Cutting an eight-site piece of the triangular lattice into fragments: lower bounds in the Hubbard model

The sites, with one orbital each, lie on a triangular grid:

 1   2   3
   4   5   6
 7   8

The 13 nearest-neighbour bonds are 1–2–3, 4–5–6, 7–8, 1–4, 2–4, 2–5, 3–5, 3–6, 4–7, 4–8 and 5–8. The Hamiltonian is H = −t Σ hᵢⱼ + U Σ nᵢ↑nᵢ↓, where hᵢⱼ = Σσ (c†ᵢσ cⱼσ + h.c.) hops along a bond. Here t = −1 and U = 6, so energies are in units of |t|.

We bound E₀, the lowest energy of this finite lattice model with seven electrons, using interacting pieces of at most six sites.

Bounds are rounded outwards (lower ones down, upper ones up), unless marked “about”. Gaps and percentages come from the printed numbers.

From above, the best determinant found gives −4.677 and a Lanczos vector of spin 1/2 over 3920 determinants gives E₀ ≤ −5.562, with a hopping energy of −7.51. For a lower bound, put xᵢ = nᵢ − 1 and qᵢ = xᵢ²/2. Since Σxᵢ = −1, the on-site terms equal 6Σqᵢ − 3, and any multiple μ(Σxᵢ + 1) can be subtracted. If H is cut into pieces, E₀ is at least the sum of their lowest eigenvalues, each taken over all electron numbers N and spins S (Anderson's bound).

Start with the stars (a site and its neighbours). A piece that lies inside a larger one is dropped. Each term is shared equally among those of the three pieces that contain it. Here μ = −1.8, which leaves a constant of −1.2. Like pieces share a row.

piece | how many | N, S | energy ≥
0.5(h₁₂ + h₁₄ + h₂₃ + h₃₅) + (1/3)(h₂₄ + h₂₅ + h₄₅) + 3(q₁ + q₃) + 2(q₂ + q₄ + q₅) + 0.9(x₁ + x₃) + 0.6(x₂ + x₄ + x₅) | 1 | 4, 0 | −1.241
0.5(h₁₂ + h₁₄ + h₄₈ + h₅₈) + (1/3)(h₂₄ + h₂₅ + h₄₅) + h₄₇ + h₇₈ + 3(q₁ + q₈) + 2(q₂ + q₄ + q₅) + 6q₇ + 0.9(x₁ + x₈) + 0.6(x₂ + x₄ + x₅) + 1.8x₇ | 2 | 5, 1/2 | −2.160

So E₀ ≥ −1.2 − 1.241 − 2×2.160 = −6.761. The pieces' ground states disagree: ⟨h₄₅⟩ is −1.03 in {1, 2, 3, 4, 5} but −0.002 in {1, 2, 4, 5, 7, 8} (the trial state has −0.43), and ⟨q₂⟩ is 0.136 in {1, 2, 3, 4, 5} but 0.160 in {1, 2, 4, 5, 7, 8} (the trial state has 0.140). Moving a little of a term to the piece where it contributes the higher energy raises the sum.

The next table tunes the shares, then adds a free-electron piece that spans the whole graph (its minimum is −Σ|one-electron levels|), and then lets overlapping pieces trade terms Sᵢ·Sⱼ, xᵢxⱼ and longer hops that cancel in the sum. Each entry has its own tuned μ.

pieces | how many | sites in each | equal | tuned | free piece | trades | gap/hopping energy | seconds
bonds | 13 | 2 | −16.849 | −16.536 | −9.578 | −9.578 | 53% | 1.4
stars | 3 | 5–6 | −6.755 | −6.085 | −6.085 | −6.046 | 6.4% | 7.8
connected triples | 23 | 3 | −11.127 | −7.648 | −7.522 | −7.505 | 26% | 3.8
triangles | 6 | 3 | −8.229 | −7.648 | −7.522 | −7.509 | 26% | 0.5
connected sets of four | 34 | 4 | −9.877 | −6.590 | −6.590 | −6.530 | 13% | 30
fused triangles (joined in pairs where they share a bond) | 5 | 4 | −7.567 | −6.597 | −6.597 | −6.580 | 14% | 1.4

For the stars, the three steps remove 56%, 0% and 3% of the equal shares' gap. Without the free piece, the tuned bonds do worse than simply dropping U, which gives about −10.74.

Here is a whole certificate on the stars, with the shares from the column “tuned” rounded. Here μ = −1.66, which leaves a constant of −1.34. A piece's slack is its mean in the trial state less its bound.

piece | copies | N, S | energy ≥ | slack
0.06(h₁₂ + h₂₃) + 0.02(h₁₄ + h₂₅) + 0.04h₂₄ + 0.01h₃₅ + 0.27q₁ + 0.41q₂ + 0.2q₃ + 0.06q₄ + 0.02q₅ + 0.07x₁ + 0.11x₂ + 0.05x₃ + 0.01x₄ | 1 | 5, 1/2 | −0.083 | 0.029
0.94h₁₂ + 0.98h₁₄ + 0.77h₂₄ + 0.24h₂₅ + 0.72h₄₅ + h₄₇ + h₇₈ + 0.93h₄₈ + 0.64h₅₈ + 5.73q₁ + 2.58q₂ + 5.4q₄ + 1.51q₅ + 6q₇ + 5.24q₈ + 1.59x₁ + 0.96x₂ + 1.62x₄ + 0.34x₅ + 1.66x₇ + 1.5x₈ | 1 | 5, 1/2 | −2.655 | 0.212
0.94h₂₃ + 0.19h₂₄ + 0.74h₂₅ + 0.99h₃₅ + h₃₆ + h₅₆ + 0.28h₄₅ + 0.07h₄₈ + 0.36h₅₈ + 3.01q₂ + 5.8q₃ + 0.54q₄ + 4.47q₅ + 6q₆ + 0.76q₈ + 0.59x₂ + 1.61x₃ + 0.03x₄ + 1.32x₅ + 1.66x₆ + 0.16x₈ | 1 | 5, 1/2 | −2.016 | 0.290

So E₀ ≥ −1.34 − 0.083 − 2.655 − 2.016 = −6.094. The slacks add up to 0.531, which is this certificate's gap up to rounding, and 55% of that lies in the piece on {2, 3, 4, 5, 6, 8}. The best entry in the table of all the cuts gives −6.046 ≤ E₀ ≤ −5.562.